Density-matrix bounds for diazomethane (H₂CNN) along its umbrella motion at C, (8e, 8o)

The model geometry is planar C2v, with these bond lengths in Å: C–N1 1.29; N1–N2 1.14; each C–H 1.08. Angles: C–N1–N2 180°, H1–C–N1 118°. The three bonds of C make equal angles θ with a plane through it, and are tilted rigidly, at fixed azimuths, to θ = 0°, 10°, 15°, 20°, 25°, 30° and 40°. At each point H is the Coulomb Hamiltonian of 8 electrons in the 8 natural orbitals of a ¹A′ CASSCF/cc-pVDZ solution, with 7 inner orbitals (6 a′, 1 a″) kept full. This finite model is defined by its integrals in double precision, and its lower bounds say nothing about the continuum.

Orbitals at 10° (Cs labels; main atomic weights):
1 (a′): σ(C–N1); N1 2p 33%, C 2s 32%, N1 2s 14%
2 (a″): σ(C–H); C 2p 55%, H 1s 42%
3 (a′): σ(C–N, C–H); C 2p 37%, H 1s 33%
4 (a′): mixed; C 2p 62%, N2 2p 18%
5 (a′): π*(C–N1, N1–N2); N1 2p 37%, C 2p 30%
6 (a′): σ*(C–H); H 1s 51%, C 2s 36%
7 (a″): σ*(C–H); H 1s 51%, C 2p 37%, non-valence 10%
8 (a′): σ*(C–N1); C 2p 44%, N1 2s 28%

E(θ) is H's lowest singlet eigenvalue, in millihartree (mEh) from −147.851 hartree. The correlation energy will mean its depth below the restricted Hartree–Fock solution of H that is reached from Φ, the closed-shell determinant of these orbitals with most weight in that state. How do the lower bounds hold up along this path, and do MP2 or coupled cluster fall below them?

Energy bounds are rounded outwards (lower ones down, upper ones up), and MP2, CCSD and CCSD(T) energies towards E. The bounds' gaps, and the percentages that follow, come from the printed numbers.

⟨H⟩ is linear in the one- and two-electron density matrices (the moments), so its minimum under conditions that every state obeys is a lower bound, here certified in interval arithmetic. The minimizing moments are called the optimum. With annihilators a, occupations n = a†a and their total N, ⟨B†B⟩ ≥ 0 for any linear combination B of monomials aa (D), a†a† (Q) or a†a (G). For aaa (T1) or a†aa (T2), the three-electron terms cancel in ⟨B†B + BB†⟩ ≥ 0. The moments are spin-invariant, and obey the sum rules ⟨X(N − 8)⟩ = ⟨XS_z⟩ = 0 for X = 1 or a†a.

Full CI gives the trial state Ψ (¹A′), which is numerically exact, so the gaps below are the lower bounds' own slack.
θ | natural occupations | weight of Φ | correlation energy | E ≤
0° | 1.99 1.98 1.98 1.94 0.06 0.02 0.02 0.02 | 0.94 | 96.9 | −100.897
10° | 1.99 1.98 1.98 1.93 0.07 0.02 0.02 0.02 | 0.94 | 97.1 | −97.638
15° | 1.99 1.98 1.98 1.93 0.07 0.02 0.02 0.02 | 0.94 | 97.2 | −92.938
20° | 1.99 1.98 1.98 1.93 0.07 0.02 0.02 0.02 | 0.94 | 96.9 | −85.231
25° | 1.99 1.98 1.98 1.93 0.07 0.02 0.02 0.01 | 0.94 | 95.9 | −73.513
30° | 1.99 1.98 1.98 1.94 0.06 0.02 0.02 0.01 | 0.94 | 94.4 | −56.645
40° | 1.99 1.98 1.98 1.95 0.04 0.02 0.02 0.01 | 0.95 | 91.3 | −1.901

Lower bounds, with each gap as a share of the correlation energy:
θ | DQ | DQG | DQG+T1 | DQG+T1+T2
0° | −525 (438%) | −114.30 (14%) | −104.54 (3.8%) | −101.222 (0.34%)
10° | −526 (441%) | −111.28 (14%) | −101.33 (3.8%) | −97.963 (0.33%)
15° | −526 (446%) | −106.82 (14%) | −96.66 (3.8%) | −93.265 (0.34%)
20° | −526 (455%) | −99.39 (15%) | −89.00 (3.9%) | −85.562 (0.34%)
25° | −526 (472%) | −87.95 (15%) | −77.34 (4.0%) | −73.852 (0.35%)
30° | −524 (495%) | −71.35 (16%) | −60.52 (4.1%) | −56.993 (0.37%)
40° | −514 (561%) | −16.67 (16%) | −5.86 (4.3%) | −2.261 (0.39%)
mean seconds | 0.2 | 0.2 | 0.6 | 4.4

Next is the DQG optimum, uncertified. An eigenvalue is the least value of a condition's mean square over B with coefficients of norm 1 (– if above −10⁻⁵).
θ | DQG gap | largest difference from Ψ's occupations | T1 eigenvalue | T2 eigenvalue | gap closed by T1
0° | 13.403 | 0.0094 | −0.0071 | −0.010 | 73%
10° | 13.642 | 0.0095 | −0.0072 | −0.010 | 73%
15° | 13.882 | 0.0091 | −0.0075 | −0.010 | 73%
20° | 14.159 | 0.0084 | −0.0079 | −0.011 | 73%
25° | 14.437 | 0.0077 | −0.0082 | −0.011 | 73%
30° | 14.705 | 0.0070 | −0.0085 | −0.011 | 74%
40° | 14.769 | 0.0078 | −0.0086 | −0.011 | 73%

At 10°, Ψ has the leading weights |22220000⟩ 0.941, |22202000⟩ 0.026, |21120110⟩ 0.0046 (digits are occupations of that point's natural orbitals, in order). The DQG optimum violates T1, for example on orbitals 2 [σ(C–H)] and 6, 7 [σ*(C–H)]. For B = a₇↑a₆↑a₂↑ (braces are anticommutators), {B†, B} = n₂↑n₆↑n₇↑ + (1−n₂↑)(1−n₆↑)(1−n₇↑) = 1 − n₂↑ − n₆↑ − n₇↑ + n₂↑n₆↑ + n₂↑n₇↑ + n₆↑n₇↑ has the mean 0.0004 in Ψ, but −0.0010 in that optimum. Alone, this inequality gives E ≥ −111.17, closing 0.8% of the gap.

That optimum also violates T2, for example on orbitals 1 [σ(C–N1)], 4 [mixed] and 5 [π*(C–N1, N1–N2)]. Take B₁ = a†₅↓a₅↑a₄↑ and B₂ = a†₁↓a₄↑a₁↑.
rounded mean of | Ψ | DQG
{B₁†, B₁} = n₄↑n₅↑(1−n₅↓) + (1−n₄↑)(1−n₅↑)n₅↓ = n₅↓ + n₄↑n₅↑ − n₄↑n₅↓ − n₅↑n₅↓ | 0.0022 | 0.0011
{B₂†, B₂} = n₁↑(1−n₁↓)n₄↑ + (1−n₁↑)n₁↓(1−n₄↑) | 0.0029 | 0.0001
{B₁†, B₂} = −[n₄↑ + (1−n₄↑)]a†₁↓a†₅↑a₅↓a₁↑ = −a†₁↓a†₅↑a₅↓a₁↑ | −0.0007 | −0.0020
In the last column the cross term's size exceeds the Cauchy–Schwarz limit √(0.0011×0.0001) = 0.0003. For B = B₁ + B₂, ⟨B†B + BB†⟩ = 0.0011 + 0.0001 − 2×0.0020 = −0.0028, against 0.0037 in Ψ. Alone, this 2×2 block gives E ≥ −111.23, closing 0.4% of the gap.

At 40°, where the DQG gap is largest in mEh, Ψ has the leading weights |22220000⟩ 0.950, |22202000⟩ 0.014, |22111100⟩ 0.0055. The DQG optimum violates T1, for example on orbitals 4 [mixed], 5 [π*(C–N1, N1–N2)] and 7 [σ*(C–N, C–H)]. Take B₁ = a₇↓a₇↑a₄↑ and B₂ = a₅↓a₅↑a₄↑.
rounded mean of | Ψ | DQG
{B₁†, B₁} = n₄↑n₇↑n₇↓ + (1−n₄↑)(1−n₇↑)(1−n₇↓) = 1 − n₄↑ − n₇↑ − n₇↓ + n₄↑n₇↑ + n₄↑n₇↓ + n₇↑n₇↓ | 0.0220 | 0.0215
{B₂†, B₂} = n₄↑n₅↑n₅↓ + (1−n₄↑)(1−n₅↑)(1−n₅↓) | 0.0023 | −0.0002
{B₁†, B₂} = [n₄↑ + (1−n₄↑)]a†₇↑a†₇↓a₅↓a₅↑ = a†₇↑a†₇↓a₅↓a₅↑ | 0.0041 | 0.0065
The last column's −0.0002 for B₂ is already impossible, and the cross term makes it worse. For B = B₁ − 3B₂, ⟨B†B + BB†⟩ = 0.0215 − 9×0.0002 − 6×0.0065 = −0.0193, against 0.0181 in Ψ. Alone, this 2×2 block gives E ≥ −16.55, closing 0.8% of the gap.

That optimum also violates T2, for example on orbitals 3 [σ(C–H)], 5 [π*(C–N1, N1–N2)] and 6 [σ*(C–H)]. Take B₁ = a†₆↓a₅↑a₃↑ and B₂ = a†₅↓a₆↑a₃↑.
rounded mean of | Ψ | DQG
{B₁†, B₁} = n₃↑n₅↑(1−n₆↓) + (1−n₃↑)(1−n₅↑)n₆↓ = n₆↓ + n₃↑n₅↑ − n₃↑n₆↓ − n₅↑n₆↓ | 0.0230 | 0.0222
{B₂†, B₂} = n₃↑(1−n₅↓)n₆↑ + (1−n₃↑)n₅↓(1−n₆↑) | 0.0023 | −0.0004
{B₁†, B₂} = −[n₃↑ + (1−n₃↑)]a†₅↑a†₅↓a₆↓a₆↑ = −a†₅↑a†₅↓a₆↓a₆↑ | −0.0039 | −0.0058
The last column's −0.0004 for B₂ is already impossible, and the cross term makes it worse. For B = B₁ + 3B₂, ⟨B†B + BB†⟩ = 0.0222 − 9×0.0004 − 6×0.0058 = −0.0162, against 0.0203 in Ψ. Alone, this 2×2 block gives E ≥ −16.62, closing 0.3% of the gap.

MP2, CCSD (iterated from the CISD amplitudes) and CCSD(T) are floating-point values for the same H, on the restricted Hartree–Fock solution that Φ relaxes to.
θ | HOMO–LUMO gap (hartree) | MP2 | CCSD | CCSD(T)
0° | 0.67 | −82.7 | −100.25 | −100.55
10° | 0.65 | −79.6 | −96.90 | −97.27
15° | 0.64 | −75.1 | −92.10 | −92.54
20° | 0.63 | −67.9 | −84.27 | −84.80
25° | 0.63 | −57.0 | −72.43 | −73.07
30° | 0.65 | −41.3 | −55.49 | −56.20
40° | 0.73 | 10.4 | −0.72 | −1.48
All the values shown lie above the upper bounds, and so above E.

One point's lower bound and another's upper bound enclose E(40°) − E(0°), which the trial energies put at 98.996.
conditions | at least | at most | width over that
DQG | −16.67 − (−100.897) = 84.227 | −1.901 − (−114.30) = 112.399 | 28%
DQG+T1 | −5.86 − (−100.897) = 95.037 | −1.901 − (−104.54) = 102.639 | 7.7%
DQG+T1+T2 | −2.261 − (−100.897) = 98.636 | −1.901 − (−101.222) = 99.321 | 0.69%
DQG+T1+T2 proves that 0° is the lowest of these points in this orbital space, whereas DQG+T1 cannot rule out 10°.